A moment bootstrap for the infinite-U Hubbard model on the plaquette ladder at n = 1/4

Spin-½ electrons move on an infinite one-dimensional lattice with sites A, B, C and D in each cell, and the operators c are projected so that no site is doubly occupied. Each cell's bonds, with the far end's cell offset in brackets, are of three types:
  α (in plaquettes): A–B, C–D, with t = 1
  β (in plaquettes): A–C, B–D, with t = 1
  γ (between plaquettes): B–A(1), D–C(1), with t = 0.3
Each site has three bonds.

  H = −Σ_bonds t T_ij,

with T_ij = Σ_σ (c†_iσ c_jσ + h.c.) and n_i = n_i↑ + n_i↓. There are n = 1/4 electrons per site, or 1 per cell, and e is the ground-state energy per site. Which families of operators raise the lower bound on e most?

Bounds on e are rounded outwards (lower ones down, upper ones up), and a tiny safety margin can shift even round values. Gaps and percentages come from the rounded bounds.

For any operators O_a, the matrix ⟨O_a† O_b⟩ is positive semidefinite. The expectation values (moments) of a ground state averaged over the symmetries of H obey this. So the least energy of all symmetric moments that do, and that have the given density, is a lower bound, which a sum of squares certifies. Sites are named by position, so B1 is site B of cell 1. The equation of motion
  [c↑(A1), H] = −0.3 c↑(B0) − [c↑(B1) + c↑(C1)] + 0.15 n(A1) c↑(B0) − 0.3(S(A1)·σ c(B0))↑ + 0.5 n(A1) [c↑(B1) + c↑(C1)] − (S(A1)·σ [c(B1) + c(C1)])↑
suggests which O to try, with S_i the spin at i and σ the Pauli matrices.

Positive density matrices on single bonds, kept throughout, give e ≥ −0.57501. At that optimum the amplitudes g = ⟨c†_i↑ c_j↑⟩ around a site have Σg² = 3 × 0.125² ≈ 0.047, within Pauli's limit ⟨n↑⟩(1 − ⟨n↑⟩) = 0.125 × 0.875 ≈ 0.109. Operators are taken from windows: those of radius 0 to 7, counted in bonds, around the sites B0 A1 hold 2, 6, 10, 14, 18, 22, 26 and 30 sites. Taking as O every c_i and c†_i in the largest window gives −0.54757. That optimum has Σg² = 0.122² + 0.125² + 0.088² ≈ 0.038. The site is empty, spin up or spin down with probabilities 0.750, 0.125 and 0.125, and Cauchy–Schwarz limits Σg² to 0.750 × 0.125 ≈ 0.094. With windows of radius 0, 1, 2, 3, 5 and 7 this bound is −0.57501, −0.57501, −0.55584, −0.55330, −0.54851 and −0.54757.

Upper bounds come from trial states. Uncorrelated sites, filled at random, have energy 0. A Fermi sea with one fixed spin direction on each site (a net spin of 0.12 per site) gives e ≤ −0.50565. Matrix-product states of bond dimension 16, 40 and 100 give e ≤ −0.51212, −0.51226 and −0.51227. A gap is the distance from a lower bound to −0.51227, relative to the energy 0.51227 gained over the uncorrelated sites.

Each round now tries every remaining family and keeps the best. One-site operators fill the window of radius 3, and the others that of radius 2, which has 12 bonds. Here a pair i, j is a bond; l is two bonds from i; ñ_i = n_i − 2/3. Adjoints and all spin components are included. The 5-site ρ is the density matrix of the sites A0 B0 C0 D0 A1. A ground state also has ⟨[H, O]⟩ = 0, which is tried for number-conserving O of low degree whose equation needs no new moments. Trials above a size limit were skipped. Each entry is the rise of the rounded lower bound, in percent of the distance 0.03530 from −0.54757 to the upper bound, and 0 stands for anything under 0.05.
family | new moments at first | round 1 | round 2 | round 3 | round 4 | round 5 | round 6
{n_i, S_i, c†_i c_j} | 168 | 57.2 | kept | kept | kept | kept | kept
c_i c_j | 44 | 0 | 4.0 | 1.7 | 0.5 | 0.2 | 0
ñ_i c_j | 164 | 20.9 | 4.2 | 1.2 | 1.9 | 0.6 | not tried
S_i c_j | 224 | 52.1 | 7.2 | 2.4 | 2.5 | kept | kept
S_i S_j | 57 | 0 | 0.5 | 1.7 | 1.0 | 0.7 | not tried
c†_i c_l | 115 | 0 | 18.0 | kept | kept | kept | kept
S_i c_l | 321 | 24.4 | 0.6 | 2.5 | 2.4 | 7.9 | kept
5-site ρ | 528 | 45.9 | 15.3 | 3.0 | kept | kept | kept
⟨[H, O]⟩ = 0 | 0 | no equations | no equations | 0 | 0 | 0 | 0.2
Once {n_i, S_i, c†_i c_j} is in, the gain from c†_i c_l grows from 0% to 18.0%. Once S_i c_j is in, the gain from S_i c_l grows from 2.4% to 7.9%. Most of what S_i c_j offered in round 1 is also supplied by {n_i, S_i, c†_i c_j}.

In the ladder each row adds to those above it. The last columns are some uncertified means at one optimum. Sums and limits use their unrounded values.
added | moments | largest matrix | seconds for this solve alone | lower bound | gap | T_ij on α | T_ij on β | T_ij on γ | S_i·S_j on α | S_i·S_j on γ | Σg² | its Cauchy–Schwarz limit
bonds only | 10 | 2 | <0.1 | −0.57501 | 12% | 0.500 | 0.500 | 0.500 | 0.000 | 0.000 | 0.047 | 0.094
c_i | 51 | 30 | <0.1 | −0.54757 | 6.9% | 0.490 | 0.500 | 0.351 | −0.001 | −0.014 | 0.038 | 0.094
{n_i, S_i, c†_i c_j} | 219 | 39 | 0.1 | −0.52737 | 2.9% | 0.483 | 0.483 | 0.296 | −0.001 | −0.021 | 0.035 | 0.094
c†_i c_l | 489 | 67 | 0.6 | −0.52103 | 1.7% | 0.482 | 0.486 | 0.249 | −0.005 | −0.036 | 0.033 | 0.094
5-site ρ | 937 | 67 | 1 | −0.51996 | 1.5% | 0.483 | 0.486 | 0.237 | −0.004 | −0.033 | 0.033 | 0.094
S_i c_j | 1109 | 67 | 2 | −0.51907 | 1.3% | 0.483 | 0.487 | 0.228 | −0.004 | −0.030 | 0.033 | 0.094
S_i c_l | 1535 | 82 | 5 | −0.51627 | 0.78% | 0.481 | 0.487 | 0.215 | −0.003 | −0.027 | 0.032 | 0.094
⟨[H, O]⟩ = 0 | 1535 | 82 | 5 | −0.51621 | 0.77% | 0.481 | 0.487 | 0.212 | −0.004 | −0.027 | 0.032 | 0.094
all the others at once | 1987 | 106 | 8 | −0.51597 | 0.72% | 0.482 | 0.488 | 0.208 | −0.004 | −0.027 | 0.032 | 0.094

From the bound −0.51621 after round 6, leaving out c_i costs 0.00387; S_i c_j costs 0.00289; S_i c_l costs 0.00285; 5-site ρ costs 0.00069; {n_i, S_i, c†_i c_j} costs 0.00014; c†_i c_l costs 0.00006; ⟨[H, O]⟩ = 0 costs 0.00006.

The gap 0.00370 of the best bound splits among the terms of H by the difference of their uncertified means:
term | coefficient per site | mean in the bound | in the best trial state | part of the gap
T_ij on α bonds | −0.5 | 0.48175 | 0.48623 | −0.0022
T_ij on β bonds | −0.5 | 0.48768 | 0.48991 | −0.0011
T_ij on γ bonds | −0.15 | 0.20833 | 0.16139 | 0.0070

Result: −0.51597 ≤ e ≤ −0.51227, a gap of 0.72%. The best mean-field energy found, −0.50565, is too high by 0.00662 to 0.01032.